Onsager's bound for 16 ions in a round harmonic trap

16 classical point ions move in three dimensions: 4 of kind A (charge q = 1, stiffness s = 1) and 12 of kind B (charge q = 1, stiffness s = 8). A pair at distance r has the energy qq′/r, and the trap gives each particle qsρ²/2, where ρ is its distance from the centre. A charge 4 of the same sign is fixed at the centre. Enclose the lowest energy E₀.

Bounds are rounded outwards (lower ones down, upper ones up). Percentage gaps come from the printed bounds.

Onsager's idea is to smear each charge over a ball of radius a. By Newton's theorem that can only lower the repulsions, and it adds the self-energy 3q²/(5a). The result is a charged fluid, whose energy is convex in its density, so it can't lie below the fluid's equilibrium.

The fluid. A layer that encloses the charge y balances at ρ³ = y/s, and adds (3/2)(sy²)^(1/3) per unit charge, whose integral is 0.9(sy⁵)^(1/3). Stiffer kinds lie inside, with empty gaps between them.
kind | y | ρ | energy
B | 4 to 16 | 0.794 to 1.26 | 164.726
A | 16 to 20 | 2.52 to 2.714 | 41.191
The total is 205.917.

Smearing also raises a particle's trap energy by (3/10)qsa². The two costs are least at a³ = q/s, when the ball has the fluid's density, and then total 0.9q²/a. The table uses the unrounded a.
kind | a | cost each | cost in all
A | 1 | 0.9 | 3.600
B | 0.5 | 1.8 | 21.600
Subtracting 25.200 gives E₀ ≥ 180.71.

The best of 300 numerical descents gives 180.71 ≤ E₀ ≤ 184.68. Its particles lie at these ρ:
kind | fluid | crystal | 2a | median distance to the nearest particle of any kind
A | 2.52–2.71 | 4 at 2.56 | 2.00 | 1.88
B | 0.79–1.26 | 12 at 1.00 | 1.00 | 1.04

No two balls overlap in it, so the whole gap is the smeared crystal's energy above the fluid's. Relative to the correlation energy, 21.24, by which the crystal undercuts the 205.917 of the fluid, the gap is 19%. Other shapes, each at its best size, do no better:
smearing | lower bound | gap
hollow spheres | 179.45 | 25%
Gaussian clouds | 179.86 | 23%
balls of one radius, 0.543 | 179.39 | 25%

By the virial theorem the trap holds a third of E₀, so in any ground state its energy is between 60.23 and 61.56.